Ground state of a quantum tree with four Dirichlet ends

The wires are AB, AC, BD, DE, DG, EF, EH, HI, HJ, JK, AO, BO, EO, JO of length 1. On each, the Hamiltonian is −d²/dx². At an end marked O, ψ = 0. At the vertices A to K, ψ is continuous and its outgoing slopes add up to zero. Bound the lowest level λ₁.

Bounds are rounded outwards (lower ones down, upper ones up), and the tabulated energies are rounded up. Gaps come from the printed bounds.

The total length is 14, and cutting AC, DG, EF, HI or JK would isolate a part from O, so rearrangement onto an interval with one free end gives λ₁ ≥ π²/784 ≥ 0.0125.

The torsion function w solves −w″ = 1. Its vertex values, named after the vertices, obey Σ(own − neighbour's)/ℓ = Σℓ/2, summed over a vertex's wires, of lengths ℓ:

6A − 2B − 2C = 3
−2A + 6B − 2D = 3
−2A + 2C = 1
−2B + 6D − 2E − 2G = 3
−D + 4E − F − H = 2
−2E + 2F = 1
−2D + 2G = 1
−2E + 6H − 2I − 2J = 3
−2H + 2I = 1
−2H + 6J − 2K = 3
−2J + 2K = 1

So (A, B, C, D, E, F, G, H, I, J, K) = (192, 220, 233, 345, 306, 347, 386, 368, 409, 266, 307)/82.

wire | ℓ | w, with x from the first end | maximum | ∫w | ∫w²
AB | 1 | 96/41 + 69x/82 − x²/2 | 2.695 at x = 69/82 | 2.596 | 6.748
AC | 1 | 96/41 + x − x²/2 | 2.841 at C | 2.675 | 7.177
BD | 1 | 110/41 + 83x/41 − x²/2 | 4.207 at D | 3.528 | 12.645
DE | 1 | 345/82 + x/41 − x²/2 | 4.208 at x = 1/41 | 4.053 | 16.446
DG | 1 | 345/82 + x − x²/2 | 193/41 at G | 4.541 | 20.640
EF | 1 | 153/41 + x − x²/2 | 4.232 at F | 4.065 | 16.547
EH | 1 | 153/41 + 103x/82 − x²/2 | 184/41 at H | 4.193 | 17.631
HI | 1 | 184/41 + x − x²/2 | 4.988 at I | 4.821 | 23.266
HJ | 1 | 184/41 − 61x/82 − x²/2 | 184/41 at H | 3.949 | 15.726
JK | 1 | 133/41 + x − x²/2 | 3.744 at K | 3.577 | 12.819
AO | 1 | 96/41 − 151x/82 − x²/2 | 96/41 at A | 1.254 | 2.031
BO | 1 | 110/41 − 179x/82 − x²/2 | 110/41 at B | 1.425 | 2.631
EO | 1 | 153/41 − 265x/82 − x²/2 | 153/41 at E | 1.949 | 4.961
JO | 1 | 133/41 − 225x/82 − x²/2 | 133/41 at J | 1.705 | 3.786

For a positive function, the least value of −w″/w is a lower bound (Barta), so λ₁ ≥ 1/max w ≥ 0.2004. As a trial state, w gives λ₁ ≤ ∫w/∫w² ≈ 44.331/163.05, at most 0.2719.

Grounding one more vertex (ψ = 0 there) gives a lowest level of at most λ₂. The new torsion function peaks at 125/26 for A, 9/2 for B, 4.903 for C, 53/14 for D, 5/2 for E, 3.946 for F, 83/19 for G, 67/19 for H, 4.076 for I, 25/6 for J and 4.444 for K. With E grounded it has A = 15/8, B = 7/4, C = 19/8, D = 15/8, F = 1/2, G = 19/8, H = 2, I = 5/2, J = 2, K = 5/2 and peaks at I and at K, so Barta gives λ₂ ≥ 0.400.

With more digits, the energy of w is 44.3313/163.054 ≈ 0.27188, and its variance is 14/163.054 − 0.27188² ≈ 0.01194. Temple's bound is 0.27188 − 0.01194/(0.4 − 0.27188), so λ₁ ≥ 0.1786, no better than Barta's 0.2004. Each further step solves −v″ = w and replaces w by v. The table gives its energy and variance, and Temple's bound both with λ₂ ≥ 0.4 and with λ₂ ≥ 0.512, which an exact count of levels proves.

step | upper | variance | lower, with 0.4 | with 0.512 | smaller gap/upper | time so far
1 | 0.2719 | 0.01194 | 0.1786 | 0.2221 | 18% | <1 ms
2 | 0.26506 | 0.00044 | 0.2617 | 0.2632 | 0.70% | 3 ms
3 | 0.2641202 | 7.35×10⁻⁵ | 0.26357 | 0.26382 | 0.11% | 5 ms
4 | 0.2639363 | 1.55×10⁻⁵ | 0.263822 | 0.263873 | 0.024% | 7 ms